Ising tree of six spins with a staggered mode

With Pauli matrices X, Y, Z, and no cut-off on the quanta, whose energy is the unit,
H = h + a†a + gV(a + a†), g = 0.3,
h = X₁ + X₂ + X₃ + X₄ + X₅ + X₆ + 0.5(Z₁Z₂ + Z₂Z₃ + Z₃Z₄ + Z₃Z₅ + Z₃Z₆),
V = X₁ − X₂ + X₃ − X₄ − X₅ − X₆.
Enclose the lowest energy E.

Bounds are rounded outwards (lower ones down, upper ones up). Gaps come from the printed numbers.

h has the lowest level −6.321. With |A|² = A†A, dropping |a + gV|² leaves h − 0.09V² ≥ −6.6912, where
V² = 6 − 2(X₁X₂ − X₁X₃ + X₁X₄ + X₁X₅ + X₁X₆ + X₂X₃ − X₂X₄ − X₂X₅ − X₂X₆ + X₃X₄ + X₃X₅ + X₃X₆ − X₄X₅ − X₄X₆ − X₅X₆).
The bound ignores the commutators
C = [h, V] = i(Y₁Z₂ − Z₁Y₂ − Y₂Z₃ + Z₂Y₃ + Y₃Z₄ − Z₃Y₄ + Y₃Z₅ − Z₃Y₅ + Y₃Z₆ − Z₃Y₆),
D = [V, C] = −4(Y₁Y₂ + Z₁Z₂ + Y₂Y₃ + Z₂Z₃ + Y₃Y₄ + Z₃Z₄ + Y₃Y₅ + Z₃Z₅ + Y₃Y₆ + Z₃Z₆),
C†C = 10 − 2(X₁X₂ − Y₁Y₃ − Z₁Z₃ + X₂X₃ − Y₂Y₄ − Z₂Z₄ − Y₂Y₅ − Z₂Z₅ − Y₂Y₆ − Z₂Z₆ + X₃X₄ + X₃X₅ + X₃X₆ − Y₄Y₅ − Z₄Z₅ − Y₄Y₆ − Z₄Z₆ − Y₅Y₆ − Z₅Z₆) + 2(Y₁Z₂Y₃Z₄ − Y₁Z₂Z₃Y₄ − Z₁Y₂Y₃Z₄ + Z₁Y₂Z₃Y₄ + Y₁Z₂Y₃Z₅ − Y₁Z₂Z₃Y₅ − Z₁Y₂Y₃Z₅ + Z₁Y₂Z₃Y₅ + Y₁Z₂Y₃Z₆ − Y₁Z₂Z₃Y₆ − Z₁Y₂Y₃Z₆ + Z₁Y₂Z₃Y₆).

Eigenstates have ⟨[H, Va]⟩ = ⟨(C − V)a − gV²⟩ = 0. Adding cg times this and its adjoint turns the square into |a + g(1 − c)V − gcC|², and leaves h − g²[(1 + c²)V² − c(1 − c)D + c²C†C]. Its lowest level, a lower bound on E for any c, is at least −6.6883 at c = 0.03, −6.6872 at 0.05, −6.6871 at 0.1, −6.6906 at 0.15 and −6.6975 at 0.2 (near the best of eleven values tried, 20 ms in all). For c = 0.1 the operator is
h − 0.0909V² + 0.0081D − 0.0009C†C = −0.5544 + X₁ + X₂ + X₃ + X₄ + X₅ + X₆ + 0.1836(X₁X₂ + X₂X₃ + X₃X₄ + X₃X₅ + X₃X₆) − 0.0324(Y₁Y₂ + Y₂Y₃ + Y₃Y₄ + Y₃Y₅ + Y₃Y₆) + 0.4676(Z₁Z₂ + Z₂Z₃ + Z₃Z₄ + Z₃Z₅ + Z₃Z₆) − 0.1818(X₁X₃ − X₁X₄ − X₁X₅ − X₁X₆ + X₂X₄ + X₂X₅ + X₂X₆ + X₄X₅ + X₄X₆ + X₅X₆) − 0.0018(Y₁Y₃ + Z₁Z₃ + Y₂Y₄ + Z₂Z₄ + Y₂Y₅ + Z₂Z₅ + Y₂Y₆ + Z₂Z₆ + Y₄Y₅ + Z₄Z₅ + Y₄Y₆ + Z₄Z₆ + Y₅Y₆ + Z₅Z₆) − 0.0018(Y₁Z₂Y₃Z₄ − Y₁Z₂Z₃Y₄ − Z₁Y₂Y₃Z₄ + Z₁Y₂Z₃Y₄ + Y₁Z₂Y₃Z₅ − Y₁Z₂Z₃Y₅ − Z₁Y₂Y₃Z₅ + Z₁Y₂Z₃Y₅ + Y₁Z₂Y₃Z₆ − Y₁Z₂Z₃Y₆ − Z₁Y₂Y₃Z₆ + Z₁Y₂Z₃Y₆).

The adiabatic bound works with the coordinate q = (a + a†)/2 instead. The zero-point energy of an oscillator of frequency κ gives a†a ≥ (1 − κ²)q² − (1 − κ)/2, and what is left can be minimized at each q. The lowest level of h + 0.6qV is concave in q, so it lies above its chords, and its slope is at most 3.6 in size. At q = −2.4, −2, …, 2.4 it is at least −10.86, −9.471, −8.29, −7.762, −7.278, −6.798, −6.322, −5.848, −5.384, −4.954, −4.834, −5.557, −6.88. With κ = 0.45 the worst piece is −6.318 + 1.2q + 0.7975q² − 0.275, at q ≈ −0.752, so E ≥ −7.045. A finer and wider grid gives −7.0436 at κ = 0.45, and a coherent state at q = −0.6 gives E ≤ −6.677.

Ritz gives −6.599 with 1 quantum, −6.664 with 2, −6.67902 with 4 and −6.6793763 with 8. From below, E ≥ x if every 64×64 pivot Fₙ = h + n − x − (n + 1)g²VFₙ₊₁⁻¹V is positive, where a completed square shows Fₙ ≥ n/2 for large n. With that and Ritz at 23 quanta, E is in [−6.6793785, −6.6793784] (0.2 s). Relative to the shift from h's level (≈ 0.358) the gaps are 3.3% (square), 2.2% (commutator) and 102% (adiabatic).

uncertified means | h | V² | D | C†C
lowest level at c = 0 | −6.30 | 4.39 | 1.36 | 2.28
at c = 0.1 | −6.31 | 4.28 | 1.11 | 2.08
Ritz state, with ⟨a†a⟩ ≈ 0.36 | −6.31 | 4.14 | 0.85 | 1.96

As g varies, with the lower bounds on the left:
g | square | commutator (c) | adiabatic (κ) | E | coherent state
0.075 | −6.344 | −6.344 (0.05) | −6.476 (0.85) | [−6.344, −6.343] | −6.343
0.15 | −6.412 | −6.412 (0.05) | −6.645 (0.7) | [−6.410, −6.409] | −6.409
0.225 | −6.527 | −6.525 (0.05) | −6.833 (0.55) | [−6.522, −6.521] | −6.520
0.3 | −6.692 | −6.688 (0.1) | −7.044 (0.45) | [−6.680, −6.679] | −6.677
0.45 | −9.486 | −9.459 (0.05) | −9.913 (0.05) | [−9.425, −9.424] | −9.418
0.6 | −15.069 | −15.054 (0.03) | −15.533 (0) | [−15.034, −15.033] | −15.024